Delsarte–Yudin and Cohn–Woo three-point bounds for 67 particles on the sphere S⁶ with the inverse-cube repulsion 1/r³

N = 67 classical particles lie on the unit sphere in ℝ⁷, and r is the chord between two. The energy E sums 1/r³ over all 2211 pairs, and E₀ is its minimum.

Bounds are rounded outwards (lower ones down, upper ones up). The percentages that pairs and triples leave or close come from the printed bounds, and shares of the slack are rounded so that they add up.

With t = x·y = 1 − r²/2, a pair has f(t) = 1/(2 − 2t)^(3/2). The zonal polynomials of S⁶ are P₁ = t, P₂ = (7t² − 1)/6, P₃ = (3t³ − t)/2, P₄ = (33t⁴ − 18t² + 1)/16, P₅ = (143t⁵ − 110t³ + 15t)/48, P₆ = (143t⁶ − 143t⁴ + 33t² − 1)/32, … By the addition theorem, each structure factor S_k = 1 + (2/67) Σ_pairs P_k(t) is a sum of squares. For h = Σ c_k P_k,
E = 2244.5 c₀ − 33.5 h(1) + Σ_pairs (f − h) + 33.5 Σ_(k≥1) c_k S_k,
so E₀ ≥ 2244.5 c₀ − 33.5 h(1) if h ≤ f and c₁, c₂, … ≥ 0.

Where should h touch f? The uniform moments are ⟨t^j⟩ = 0, 1/7, 0, 1/21, 0, 5/231, … If S₁ to S_m vanished, a particle's 66 partners would have Σ t^j = 67⟨t^j⟩ − 1 = −1, 60/7, −1, 46/21, −1, 104/231, … up to j = m. Rule m, the Gauss or Radau quadrature for these sums, puts w partners at each root t of a polynomial. As f's derivatives are nonnegative, its Hermite interpolant there is an h ≤ f. Each has c_k ≥ 0, and proves E₀ ≥ 33.5 Σ w f. The last column is the rule's own 1 + Σ w P_(m+1)(t), which no real configuration can make negative. All entries are calculated from the unrounded t and w.
m | polynomial | t (w) | f(t) | lower bound | S_(m+1)
1 | 66t + 1 | −0.015 (66) | 0.3457 | 764 | −10
2 | (t + 1)(455t − 53) | −1 (7.78), 0.116 (58.22) | 0.1250, 0.4257 | 862 | −10
3 | 413t² + 42t − 53 | −0.413 (29.74), 0.311 (36.26) | 0.2106, 0.6182 | 960.6 | −2.0
4 | (t + 1)(477t² − 22t − 53) | −1 (1.37), −0.311 (33.98), 0.357 (30.64) | 0.1250, 0.2355, 0.6860 | 978.07 | −0.88
5 | 96t³ + 63t² − 18t − 7 | −0.777 (4.14), −0.252 (33.35), 0.373 (28.51) | 0.1493, 0.2524, 0.7113 | 981.99 | 2.4
At m = 6, the rule has a root outside (−1, 1). Rule 5 has S₇ = 2.2, S₈ = −0.25, S₉ = 0.52, S₁₀ = 1.4, S₁₁ = 1.1. Imposing S_k ≥ 0 up to k = 20 gives 982.07.

For an explicit h of degree 5, round the nodes to −0.8, −0.8, −0.3, −0.3, 0.4, 0.4 (doubled where h is tangent). Calculated unrounded and shown to 5 decimals, f's divided differences are
order 0: 0.1464, 0.1464, 0.23853, 0.23853, 0.76073, 0.76073
order 1: 0.122, 0.18425, 0.27523, 0.746, 1.90181
order 2: 0.1245, 0.18194, 0.67253, 1.65117
order 3: 0.11488, 0.40882, 1.39805
order 4: 0.24495, 0.82436
order 5: 0.48284
h = 0.1464 + 0.122(t + 0.8) + 0.1245(t + 0.8)² + 0.11488(t + 0.8)²(t + 0.3) + 0.24495(t + 0.8)²(t + 0.3)² + 0.48284(t + 0.8)²(t + 0.3)²(t − 0.4)
= 0.34873 + 0.50504t + 0.68528t² + 1.04487t³ + 1.11406t⁴ + 0.48284t⁵
= 0.49968 + 0.92649 P₁ + 1.10825 P₂ + 0.94419 P₃ + 0.54015 P₄ + 0.16207 P₅.
Here f − h = (t + 0.8)²(t + 0.3)²(t − 0.4)² f⁽⁶⁾(ξ)/720 ≥ 0, h(1) = 4.18083 and E₀ ≥ 981.4.

Could real particles follow rule 5? Call its shells A, B, C. The polynomials ℓ_a = Σ ℓ_ak P_k that are 1 on shell a and 0 on the others are 0.0812 − 0.1998 P₁ + 1.4211 P₂, 0.447 − 1.2335 P₁ − 2.6153 P₂, 0.4717 + 1.4333 P₁ + 1.1942 P₂. Sums of their products would be uniform averages, so a pair in shell c, at t, would carry 67 Σ ℓ_ak ℓ_bk P_k(t)/n_k − ℓ_a(1)δ_bc − ℓ_b(1)δ_ac triangles with the other sides a and b, where n_k = 1, 7, 27 counts harmonics. The table uses the unrounded t and ℓ, and takes each triangle on one of its sides.
ab on c | Gram determinant | count
AA on A | −1.748 | 0.233
AB on A | −0.574 | −0.954
AC on A | 0.104 | 3.86
BB on A | 0.171 | 11.197
BC on A | 0.34 | 23.11
CC on A | −0.097 | 1.537
BB on B | 0.778 | 14.952
BC on B | 0.782 | 16.012
CC on B | 0.589 | 9.628
CC on C | 0.687 | 16.02
The count is negative for AB on A. The count is positive, although a negative determinant forbids the triangle, for AA on A and CC on A.

For three distinct particles x, y, z let u = x·y, v = x·z, p = y·z − uv and q = (1 − u²)(1 − v²). The zonal polynomials of the azimuths about x become Q₀ = 1, Q₁ = p, Q₂ = (6p² − q)/5, Q₃ = (8p³ − 3pq)/5, Q₄ = (80p⁴ − 48p²q + 3q²)/35, Q₅ = (24p⁵ − 20p³q + 3pq²)/7, … Averaged over triples, M_k[i, j] = 65⟨u^i v^j Q_k⟩ + ⟨u^(i+j) (1 − u²)^k⟩ is positive semidefinite, by the same addition theorem, and the Gram determinant requires q ≥ p². A semidefinite program adds this up to total degree D, and interval arithmetic verifies its bound.
D | moments | nearest shells t (w) with w > 0.06, uncertified | lower bound | seconds
10 | 66 | −1 (0.4), −0.8 (1.8), −0.52 (6.3), −0.22 (29.5), 0.37 (28) | 982.87 | 0.6
12 | 101 | …, −0.91 (1.2), −0.52 (8.7), −0.21 (27.2), 0.16 (2.4), 0.38 (26.4) | 983.54 | 2.4
14 | 146 | …, −0.56 (4.6), −0.37 (12.1), −0.15 (20.5), 0.27 (3.3), 0.39 (24.2) | 983.81 | 11
16 | 203 | …, −0.47 (8.7), −0.26 (17.7), −0.06 (10.8), 0.37 (18.5), 0.42 (8.1) | 984.31 | 37

The best of 1000 numerical descents has, numerically, 67 inequivalent sites, with t from −1 to 0.543. Its verified energy gives 984.31 ≤ E₀ ≤ 986.57. Random positions average 1263.4, so the correlation energy (the amount that the upper bound saves) is 276.8. Pairs alone leave 1.6% of the correlation energy. Triples close 17.8% of that at D = 10, 32.7% at D = 12, 38.7% at D = 14 and 49.8% at D = 16, leaving 0.82%.

At D = 12 the gain over pairs (uncertified) falls to 74% without M₀, 39% without M₁, 51% without M₂ and 76% without M₃. It stays above 95% without any one of q ≥ p², M₄ and M₅. These tests don't cover the other constraints. At D = 16, S₁ to S₉ are 0, 0.00075, 0, 0.0013, 0.13, 2.6, 1.2, 0.88, 0.25 in the relaxed optimum (where 0 means under 10⁻⁴) and 1.5×10⁻⁶, 0.00023, 0.0014, 0.0053, 0.049, 3.3, 0.12, 1.4, 0.093 in the trial. On the trial, the certificate's slack comes from penalized triangles (52%), M₄ (18%), M₃ (14%), M₂ (6%) and smaller terms (10%). No pair's slack can exceed the gap, so interval bounds on it show that a ground state has every r ≥ 0.41.